Two qubits with Heisenberg exchange, and one mode with transverse coupling

With Pauli matrices X, Y, Z and an untruncated oscillator a, in units of a's quantum,
H = 0.25Z₁ + 0.5Z₂ + 0.25(X₁X₂ + Y₁Y₂ + Z₁Z₂) + a†a + 0.6(X₁ + X₂)(a + a†).
Bound the ground energy E from below, by sums of squares and by constraints on the ground state's moments.

Bounds are rounded outwards (lower ones down, upper ones up). Gaps and percentages come from the printed numbers, unless stated otherwise.

H is real and commutes with Z₁Z₂(−1)^(a†a). A Ritz state with up to 16 quanta gives E ≤ −1.3418846, which is S ≈ 0.533 below the uncoupled level at −0.809. Dropping the square A†A with A = 0.6(X₁ + X₂) + a leaves −0.72 + 0.25Z₁ + 0.5Z₂ − 0.47X₁X₂ + 0.25(Y₁Y₂ + Z₁Z₂), so E ≥ −1.5097, a gap of 0.31 S.

Any other squares A†A may be dropped too, if what remains acts on the qubits alone. Letting A combine a, a† and qubit operators of the same symmetry gives −1.3743, closing 81% of that gap. Further terms in A, the best pair first, with the runners-up in brackets:
X₁X₂a and X₁X₂a†: −1.3500, 95% closed (in their place, the pair with Z₁a would reach about −1.3586 and that with Z₁Z₂a −1.3615).
Y₁Y₂a and Y₁Y₂a†: −1.3451, 98% closed (in their place, the pair with Z₁Z₂a would reach about −1.3451 and that with Z₁a −1.3466).
Z₁Z₂a and Z₁Z₂a†: −1.34267, 99.5% closed (in their place, the pair with Z₁a would reach about −1.34394 and that with iY₁X₂a −1.34403).
Z₁a and Z₁a†: −1.34202, 99.9% closed (in their place, the pair with Z₂a would reach about −1.34202 and that with iX₁Y₂a −1.34202).

Pruned and rounded, such a certificate is H = R + Σ Qᵢⱼvᵢ†vⱼ, with Q positive semidefinite and given by its lower triangle:
v = (X₁, iY₁, X₂, iY₂, a, a†, X₁X₂a, X₁X₂a†),
Q = [0.286; −0.04, 0.014; 0.334, −0.067, 0.497; −0.1, 0.033, −0.165, 0.083; 0.312, −0.042, 0.306, −0.105, 0.397; 0.117, −0.042, 0.205, −0.105, 0.118, 0.135; 0.206, −0.037, 0.367, −0.092, 0.117, 0.117, 0.363; −0.117, 0.037, −0.196, 0.092, −0.117, −0.117, −0.118, 0.105].
Expanding reproduces H's terms with oscillators, here up to adjoints:
X₁a: 0.312 + 0.117 + 0.367 − 0.196 = 0.6
X₂a: 0.206 − 0.117 + 0.306 + 0.205 = 0.6
a†a: 0.397 + 0.135 + 0.363 + 0.105 = 1
iY₁a: 0.042 − 0.042 = 0
iY₂a: 0.105 − 0.105 = 0
X₁Z₂a: 0.092 − 0.092 = 0
Z₁X₂a: 0.037 − 0.037 = 0
a²: 0.118 − 0.118 = 0
X₁X₂a²: −0.117 + 0.117 = 0
X₁X₂a†a: 2·0.117 − 2·0.117 = 0
What remains is R = −1.12 + 0.17(Z₁ + Z₂) − 0.184(X₁X₂ − Y₁Y₂) + 0.25Z₁Z₂, whose lowest eigenvalue gives E ≥ −1.372. This short version closes 82% of the first gap.

Allowing every A that is linear in the oscillator is the same as minimizing ⟨H⟩ over moments of degree 2 with all ⟨A†A⟩ ≥ 0, and gives −1.341946. An eigenstate also has ⟨[H, O]⟩ = 0, which that optimum violates. Of the most violated cases, these four gain most, with shares from unrounded bounds:
[H, Z₁X₂a] = −0.6Z₁ − 0.6iY₁X₂ − 0.5i(Y₁a − Y₂a) − Z₁X₂a + iZ₁Y₂a − 1.2i(Y₁X₂a² + Y₁X₂a†a) has the mean 0.0053. Imposed alone, it closes 12% of what is left.
[H, X₁Z₂a] = −0.6Z₂ − 0.6iX₁Y₂ + 0.5i(Y₁a − Y₂a) − X₁Z₂a + 0.5iY₁Z₂a − 1.2i(X₁Y₂a² + X₁Y₂a†a) has the mean 0.0036. Imposed alone, it closes 5.2% of what is left.
[H, X₁X₂a²] = −1.2(X₁a + X₂a) − 2X₁X₂a² + iX₁Y₂a² + 0.5iY₁X₂a² has the mean −0.0057. Imposed alone, it closes 4.2% of what is left.
[H, iY₁a] = −0.6Z₁ − 0.6iY₁X₂ + 0.5X₁a − iY₁a + 0.5(X₁Z₂a − Z₁X₂a) − 1.2(Z₁a² + Z₁a†a) has the mean −0.0054. Imposed alone, it closes 2.4% of what is left.
A ground state has ⟨O†[H, O]⟩ ≥ 0 as well, since O cannot lower its energy. One case limits the fourth moment:
O = a²: ⟨1.2(X₁a†²a + X₂a†²a) + 2a†²a²⟩ ≤ 0.

In the table O runs over the products whose commutator fits the degree, and ⟨Oᵢ†[H, Oⱼ]⟩ is a positive matrix. A row keeps the bound from a subset of its constraints if that came out higher.
constraints | moments | lower bound | gap/S | time
degree 2: squares | 27 | −1.341946 | 1.2e-4 | 9 ms
and [H, O] | 27 | −1.341905 | 3.8e-5 | 10 ms
and O†[H, O] | 27 | −1.341904 | 3.6e-5 | 20 ms
degree 4: squares alone | 65 | −1.341946 | 1.2e-4 | 20 ms
and O†[H, O] for O = a² | 65 | −1.3418908 | 1.2e-5 | 20 ms
and [H, O] | 65 | −1.3418867 | 3.9e-6 | 30 ms
and O†[H, O] | 65 | −1.3418867* | 3.9e-6 | 0.1 s
*Proved, but the solver was too inaccurate to tell whether these constraints give more.
Squares of degree 4 alone gain nothing, as their quartic terms cannot cancel. The solver's residuals are bounded with the ground state's ‖aᵏψ‖ ≤ 1.2ᵏ, which follows from taking those powers for O. Maximizing ⟨H⟩ under the last row's constraints gives E ≤ −1.3418813 with no trial state.

With ⟨H⟩ held below the Ritz bound, the sixth row encloses these moments of the equal mixture of ground states:
moment | first row's optimum (uncertified) | proved
⟨Z₁⟩ | −0.255 | [−0.2536, −0.2534]
⟨Z₂⟩ | −0.469 | [−0.4699, −0.4698]
⟨X₁X₂⟩ | 0.840 | [0.8388, 0.8390]
⟨Y₁Y₂⟩ | −0.057 | [−0.0562, −0.0561]
⟨Z₁Z₂⟩ | 0.186 | [0.1855, 0.1856]
⟨X₁a⟩ | −1.065 | [−1.0639, −1.0637]
⟨X₂a⟩ | −0.989 | [−0.9882, −0.9881]
⟨a²⟩ | 1.232 | [1.2311, 1.2312]
⟨a†a⟩ | 1.178 | [1.1766, 1.1768]